Lower bounds from smaller clusters, for charges (+2, +1, −1, −2) of masses (∞, 5, 1, 1) in a plane

Four point charges move in a continuous plane, with H = Σ pᵢ²/2mᵢ + Σᵢ<ⱼ qᵢqⱼ/rᵢⱼ and ħ = 1. Particles 1 to 4 have charges +2, +1, −1, −2 and masses ∞, 5, 1, 1. E is the bottom of the spectrum. Labels such as 13 name groups of particles. Bound E by splitting H.

Bounds are rounded outwards (lower ones down, upper ones up). Gaps, and percentages of them, come from the printed numbers.

If H is split into pieces, E is at least the sum of their ground energies. An attraction −g/r with kinetic energy νk²/2, where the momentum k is conjugate to the separation, has the ground energy −2g²/ν. An isolated pair has ν = 1/mᵢ + 1/mⱼ:
attracting pairs | g | ν | energy alone
13 | 2 | 1 | −8
14 | 4 | 1 | −32
23 | 1 | 1.2 | −5/3
24 | 2 | 1.2 | −20/3

Drop the repulsions (12, 34) and divide each particle's kinetic energy equally among its attractions. Rounded down, the pairs get ν₁₃ = ν₁₄ = 0.5; ν₂₃ = ν₂₄ = 0.6, so E ≥ −2[4/0.5 + 16/0.5 + 1/0.6 + 4/0.6] ≥ −96.67. Better, particle 2 gives all to 24; 3 gives 0.67 to 13 and 0.33 to 23; 4 gives 0.8 to 14 and 0.2 to 24. Then ν₁₃ = 0.67; ν₁₄ = 0.8; ν₂₃ = 0.33; ν₂₄ = 0.4, and E ≥ −2[4/0.67 + 16/0.8 + 1/0.33 + 4/0.4] ≥ −78.01.

Any combination Σcₙpₙ with cⱼ − cᵢ = 1 (and c₁ = 0) is conjugate to the separation of i and j. A semidefinite program picks
k₁₃ = 0.06p₂ + p₃ + 0.01p₄, ν₁₃ = 0.751
k₁₄ = 0.16p₂ + 0.031p₃ + p₄, ν₁₄ = 0.865
k₂₃ = −0.236p₂ + 0.764p₃ − 0.035p₄, ν₂₃ = 0.416
k₂₄ = −0.516p₂ − 0.087p₃ + 0.484p₄, ν₂₄ = 0.569
To three decimals, Σνk² is 0.2p₂² + 0.999p₃² + 0.999p₄² − 0.002p₃·p₄, and twice the kinetic energy is 0.2p₂² + p₃² + p₄². Unrounded, the latter minus the former is positive semidefinite. So E ≥ −2[4/0.751 + 16/0.865 + 1/0.416 + 4/0.569] ≥ −66.52.

A triple can also keep part of a repulsion. Each takes a positive part of the kinetic form, which fixes its three ν (rounded here, with their shares of the isolated values; the rest of each is spent in triples that lack that pair). Its energy is at least inf (hφ)/φ for its Hamiltonian h and any φ > 0 (Barta). Here log φ is a polynomial of 255 terms in compactified distances, and Bernstein expansions verify the infimum. With optimized shares:
134: potential −1.8/r₁₃ − 1.44/r₁₄ + 1.86/r₃₄, with ν₁₃ = 0.5776 (58%), ν₁₄ = 0.3386 (34%), ν₃₄ = 0.7686 (38%). Its pair 14 alone would have −12.25, and the triple is above −12.562.
234: potential −0.41/r₂₃ − 0.1/r₂₄ + 0.14/r₃₄, with ν₂₃ = 0.29201 (24%), ν₂₄ = 0.06094 (5.1%), ν₃₄ = 0.09131 (4.6%). Its pair 23 alone would have −1.151, and the triple is above −1.182.
123: potential −0.2/r₁₃ − 0.59/r₂₃ + 0.1/r₁₂, with ν₁₃ = 0.3068 (31%), ν₂₃ = 0.4788 (40%), ν₁₂ = 0.0259 (13%). Its pair 23 alone would have −1.454, and the triple is above −1.858.
124: potential −2.56/r₁₄ − 1.9/r₂₄ + 1.9/r₁₂, with ν₁₄ = 0.6609 (66%), ν₂₄ = 0.8807 (73%), ν₁₂ = 0.0925 (46%). Its pair 14 alone would have −19.83, and the triple is above −20.712.
So E ≥ −12.562 − 1.182 − 1.858 − 20.712 ≥ −36.32.

From above, 200 correlated Gaussians give E ≤ −34.26, in ball arithmetic. Relative to that energy:
pieces | E ≥ | gap | seconds
pairs, equal shares | −96.67 | 182% | –
pairs, tuned shares | −78.01 | 128% | –
pairs, mixed momenta | −66.52 | 94% | 0.04
triples | −36.32 | 6.0% | 210
Thus −36.32 ≤ E ≤ −34.26, from the row for triples. Triples close 94% of the gap that pairs leave.

The rest is uncertified. The triples' own trial energies add up to −35.93, so up to about 19% of their gap comes from bounding them, and the rest from the splitting. With the repulsions dropped, the best triples would give about −63.2. In the Gaussian state the repulsion is 7.16 (12) and 6.14 (34), or 41% of the pairs' gap of 32.26. Each triple's mean in that state exceeds its bound. The last column is the loss, relative to |E|, of the best splitting without that triple and its copies.
triple | mean | excess, over all copies | loss without it
134 | −11.684 | 0.878 | 20%
234 | −0.835 | 0.347 | under 0.5%
123 | −1.521 | 0.337 | under 0.5%
124 | −20.229 | 0.483 | 44%

The relaxations' optimal ⟨1/r⟩, beside the Gaussian state's:
pairs | coupling | pairs' optimum | triples' optimum | Gaussians
12 | +2 | dropped | 4.0 | 3.58
13 | −2 | 10.7 | 4.7 | 3.73
14 | −4 | 18.5 | 15 | 15.5
23 | −1 | 9.62 | 5.2 | 3.66
24 | −2 | 14.1 | 5.6 | 4.28
34 | +2 | dropped | 2.8 | 3.07